Confining the equilibrium size of ²Σ⁺ in three electrons on charges 3/2, 3/2 and 1/2 (line)

Three electrons move in the continuum around fixed point charges: X(1), X(2) and X(3) lie on a line in that order, with spacing R. In atomic units Ĥ = h₁ + h₂ + h₃ + 1/r₁₂ + 1/r₁₃ + 1/r₂₃ + C/R, with h = −∇²/2 − (3/2)/r_X(1) − (3/2)/r_X(2) − (1/2)/r_X(3). Here C/R is the centres' exact repulsion, so C is (3/4)/1 + (9/4)/1 + (3/4)/2 = 3.375. The point group is C∞v, of whose rotations about the z axis only multiples of 45° are used to sort the states. E(R) is the lowest level in ²Σ⁺ (totally symmetric). Where is its minimum, with the shape held fixed?

Bounds are rounded outwards (lower ones down, upper ones up), and each chord's constant term comes from its rounded slope. Gaps and the percentage come from the printed numbers, and the gaps are rounded up.

At each size, h is replaced by certified lower bounds on its levels, and 1/r₁₂ by the smaller (Q r₁₂ Q)⁻¹ on a set Q of orbital pairs. That is Bazley's lower bound on E, and it also gives a ρ below the next level. A normalized ψ of K correlated Gaussians gives the upper bound λ, with residual r = (Ĥ − λ)ψ. For a shift c that makes Ĥ + c positive, (Ĥ − E)(Ĥ − ρ)/(Ĥ + c) ≥ 0. This weighted form of Temple's inequality puts E within the gap μ(ρ + c)/(ρ − λ) of λ, for a certified μ ≥ ⟨r|(Ĥ + c)⁻¹|r⟩, rounded up far enough to cover the rounding of λ. An uncertified scan with a small basis locates the well and guides the choice of sizes. At R = 2.05, where ρ = −2.474 and c = 9.854:

K | λ | weighted gap
16 | −2.728 | 0.0567·7.38/0.254 ≤ 1.648
32 | −2.750 | 0.0201·7.38/0.276 ≤ 0.538
64 | −2.757 | 0.00640·7.38/0.283 ≤ 0.167
128 | −2.7601 | 0.00178·7.38/0.2861 ≤ 0.0460
256 | −2.7607 | 0.000392·7.38/0.2867 ≤ 0.0101

The well's lowest upper bound is U = −2.7607, at R = 2.05. Other sizes, each with its own c, can do with fewer Gaussians where they lie well above that:

R | Bazley | ρ | K | λ | weighted gap | best lower bound L | seconds
0.45 | −0.2515 | −0.232 | 16 | −0.161 | no bound | −0.2515 | 11
1 | −2.5213 | −2.291 | 256 | −2.4491 | 0.000476·10.634/0.1581 ≤ 0.0321 | −2.4812 | 120
1.45 | −2.7755 | −2.434 | 256 | −2.7111 | 0.000471·7.939/0.2771 ≤ 0.0135 | −2.7246 | 130
1.65 | −2.8061 | −2.437 | 256 | −2.7440 | 0.000459·7.618/0.3070 ≤ 0.0114 | −2.7554 | 120
2.05 | −2.8199 | −2.474 | 256 | −2.7607 | 0.000392·7.38/0.2867 ≤ 0.0101 | −2.7708 | 120
2.7 | −2.7975 | −2.597 | 256 | −2.7426 | 0.000256·7.053/0.1456 ≤ 0.0125 | −2.7551 | 120
3 | −2.7762 | −2.617 | 256 | −2.7300 | 0.000215·7.158/0.1130 ≤ 0.0137 | −2.7437 | 120
3.6 | −2.7496 | −2.647 | 256 | −2.7061 | 0.000156·7.316/0.0591 ≤ 0.0194 | −2.7255 | 110
4.5 | −2.7228 | −2.660 | 256 | −2.6791 | 8.13×10⁻⁵·7.49/0.0191 ≤ 0.0319 | −2.7110 | 110
5.2 | −2.7096 | −2.661 | 256 | −2.6650 | 5.27×10⁻⁵·7.29/0.0040 ≤ 0.0961 | −2.7096 | 110
6 | −2.7035 | −2.662 | 64 | −2.653 | no bound | −2.7035 | 21
8 | −2.6915 | −2.660 | 64 | −2.637 | no bound | −2.6915 | 17
11 | −2.6761 | −2.656 | 64 | −2.624 | no bound | −2.6761 | 26

Scaling lengths by R turns R²Ĥ into a kinetic energy plus R times a fixed potential, so R²E is concave and lies above its chords. Between sizes a and b, R²(E − U) is therefore at least its own chord less |U|(R − a)(b − R). Give each size with L > U the reach w = R√((L − U)/|U|), rounded down. By Cauchy–Schwarz, E stays above U between two sizes whose reaches add up to more than the step between them:

R | L − U | w | w + next w, against the step
0.45 | 2.5092 | 0.429 | 0.747 > 0.55
1 | 0.2795 | 0.318 | 0.483 > 0.45
1.45 | 0.0361 | 0.165 | 0.2372 > 0.2
1.65 | 0.0053 | 0.0722 | —
2.05 | −0.0101 | no reach | —
2.7 | 0.0056 | 0.121 | 0.356 > 0.3
3 | 0.0170 | 0.235 | 0.641 > 0.6
3.6 | 0.0352 | 0.406 | 1.009 > 0.9
4.5 | 0.0497 | 0.603 | 1.31 > 0.7
5.2 | 0.0511 | 0.707 | 1.57 > 0.8
6 | 0.0572 | 0.863 | 2.123 > 2
8 | 0.0692 | 1.26 | 3.18 > 3
11 | 0.0846 | 1.92 | —

For small R, uniting the centres and dropping the electrons' repulsion (1s² 2s, charge 7/2) gives E ≥ −13.78125 + 3.375/R, which is at least −2.54 up to R = 0.3. Its reach there is 0.0848, and 0.5138 > 0.15 joins it to R = 0.45. Over R ≤ 11, then, E is lowest between R = 1.65 and 2.7 (±24%), which proves a local minimum. The chords there, rounded down to R²E ≥ 9.5871 − 10.3568R and 14.9755 − 12.9853R, keep E above −2.798 and −2.815, so that minimum is in [−2.815, −2.7607]. Reaching R = 11 from there costs at least 0.0846. Bazley's bounds alone first exceed U at R = 1 and 3.6, going outwards.